Spin conditions in density-matrix bounds: H₃SiP, (6e, 5o)

The model geometry, chosen for the triplet, is C3v, with these bond lengths in Å: Si–P 2.26; each Si–H 1.49. Angle: H1–Si–H2 109°. H is the Coulomb Hamiltonian of 6 electrons in the 5 natural orbitals of a CASSCF/cc-pVDZ solution, averaged equally over ³A″ and ¹A′, with 13 inner orbitals (10 a′, 3 a″) kept full. This finite model is defined by its integrals in double precision, and its lower bounds say nothing about the continuum.

Orbitals (Cs labels; main atomic weights):
1 (a′): mainly s; P 3s 74%, Si 3p 14%
2 (a′): σ(Si–P); P 3p 62%, Si 3p 16%
3 (a′), 4 (a″): P 3p
5 (a′): σ*(Si–P); P 3p 30%, Si 3p 21%, non-valence 30%

The determinant Φ with occupations |22110⟩ and unpaired spins up lies at −631.3841 hartree. E is H's lowest triplet eigenvalue, in millihartree (mEh) from there, and −E will be called the correlation energy. How much does each way of imposing the spin tighten the lower bound, and can the bounds order the triplet and the singlet of this H?

Energy bounds are rounded outwards (lower ones down, upper ones up). The gaps and percentages that follow come from the printed numbers, and are rounded up where marked ≤.

⟨H⟩ is linear in the one- and two-electron density matrices (the moments), so its minimum under conditions that every state obeys is a lower bound, here certified in interval arithmetic. The minimizing moments are called the optimum. With annihilators a, occupations n = a†a and their total N, ⟨B†B⟩ ≥ 0 for any linear combination B of monomials aa (D), a†a† (Q) or a†a (G). For aaa (T1) or a†aa (T2), the three-electron terms cancel in ⟨B†B + BB†⟩ ≥ 0. T2′ is ⟨B†B + CC†⟩ ≥ 0, where C is of type a†aa and B adds single annihilators to it.

Full CI (24 ³A″ functions) gives a state Ψ with the leading weights |22110⟩ 0.9817, |20112⟩ 0.0094, |12111⟩ 0.0079, |02112⟩ 0.0009 and occupations 1.990, 1.981, 1.000, 1.000, 0.029. Ψ proves E ≤ −16.994 and is numerically exact, so a lower bound's gap to that is its own slack. The lowest singlet (¹A′, led by |22200⟩ 0.495, |22020⟩ 0.495) is at most 33.844 and the lowest quintet (⁵A″, led by |21111⟩ 0.997, |11112⟩ 0.0022) is at most 301.3.

With only ⟨X(N − 6)⟩ = 0, for X = 1 or a†a, every spin is admitted. ⟨X(S_z − 1)⟩ = 0 admits every S ≥ 1. ⟨S²⟩ = 2 on spin-averaged moments admits mixtures, such as 2/3 singlet and 1/3 quintet (2/3×0 + 1/3×6 = 2). Those trial states give 2/3×33.844 + 1/3×301.3 ≈ 123.0, which is above E, so this mixture does no harm. One can also fix ⟨S²⟩ together with any S_z of the triplet. In the top component, S_z = 1, which is Ψ's and has 4 ↑ and 2 ↓ electrons, ⟨S₋S₊⟩ = 2 − 1×2 = 0, so ⟨XS₊⟩ = 0 as well.

Lower bounds on E, with gaps over the correlation energy:
imposed | moments | DQG | DQG+T1 | DQG+T1+T2′ | seconds | ⟨S²⟩ at DQG
no spin | 118 | −22.01 (30%) | −19.37 (14%) | −17.017 (0.14%) | 0.1/0.2/0.5 | 1.96
S², averaged | 118 | −21.52 (27%) | −17.841 (5.0%) | −17.016 (0.13%) | 0.09/0.1/0.5 | 2.00
S_z = 1 alone | 273 | −16.995 (≤ 0.0059%) | −16.995 (≤ 0.0059%) | −16.995 (≤ 0.0059%) | 0.2/0.3/1.0 | 2.00
S², S_z = 0 | 273 | −19.81 (17%) | −17.372 (2.2%) | −16.995 (≤ 0.0059%) | 0.2/0.4/1.7 | 2.00
S², S_z = 1, S₊ | 273 | −16.995 (≤ 0.0059%) | −16.995 (≤ 0.0059%) | −16.995 (≤ 0.0059%) | 0.2/0.3/1.0 | 2.00

The top component closes 99.98% of the averaged DQG gap.

With averaged moments, the DQG optimum violates T1, for example on orbitals 2 [σ(Si–P)], 3 [P 3p] and 5 [σ*(Si–P)]. Take B₁ = a₅↑a₃↓a₂↑ and B₂ = a₅↑a₃↑a₂↓ (braces are anticommutators).
rounded mean of | averaged Ψ | DQG
{B₁†, B₁} = n₂↑n₃↓n₅↑ + (1−n₂↑)(1−n₃↓)(1−n₅↑) = 1 − n₂↑ − n₃↓ − n₅↑ + n₂↑n₃↓ + n₂↑n₅↑ + n₃↓n₅↑ | 0.003 | 0.000
{B₂†, B₂} = n₂↓n₃↑n₅↑ + (1−n₂↓)(1−n₃↑)(1−n₅↑) | 0.002 | −0.001
{B₁†, B₂} = [n₅↑ + (1−n₅↑)]a†₂↑a†₃↓a₃↑a₂↓ = a†₂↑a†₃↓a₃↑a₂↓ | 0.000 | 0.004
The last column's −0.001 for B₂ is already impossible, and the cross term makes it worse. For B = B₁ − B₂, ⟨B†B + BB†⟩ = 0.000 − 0.001 − 2×0.004 = −0.009, against 0.005 in the averaged Ψ.

With averaged moments, the DQG optimum violates T2, for example on orbitals 2 [σ(Si–P)], 3 [P 3p] and 5 [σ*(Si–P)]. Take B₁ = a†₃↑a₅↑a₂↑ and B₂ = a†₃↓a₅↑a₂↓.
rounded mean of | averaged Ψ | DQG
{B₁†, B₁} = n₂↑(1−n₃↑)n₅↑ + (1−n₂↑)n₃↑(1−n₅↑) = n₃↑ − n₂↑n₃↑ + n₂↑n₅↑ − n₃↑n₅↑ | 0.003 | 0.000
{B₂†, B₂} = n₂↓(1−n₃↓)n₅↑ + (1−n₂↓)n₃↓(1−n₅↑) | 0.002 | −0.001
{B₁†, B₂} = −[n₅↑ + (1−n₅↑)]a†₂↑a†₃↓a₃↑a₂↓ = −a†₂↑a†₃↓a₃↑a₂↓ | 0.000 | −0.004
The last column's −0.001 for B₂ is already impossible, and the cross term makes it worse. For B = B₁ + B₂, ⟨B†B + BB†⟩ = 0.000 − 0.001 − 2×0.004 = −0.009, against 0.005 in the averaged Ψ.

The singlet is bounded with averaged moments and ⟨S²⟩ = 0. With the top component's bounds and the two trial energies, that encloses its height above the triplet.
conditions | singlet ≥ | at least | at most
DQG | 33.554 | 33.554 − (−16.994) = 50.548 | 33.844 − (−16.995) = 50.839
DQG+T1 | 33.753 | 33.753 − (−16.994) = 50.747 | 33.844 − (−16.995) = 50.839
DQG+T1+T2′ | 33.843 | 33.843 − (−16.994) = 50.837 | 33.844 − (−16.995) = 50.839
DQG proves that the triplet is the lower of the two in these orbitals, and the last rung pins the splitting to a width of 0.002, or 0.0039% of the trial energies' difference.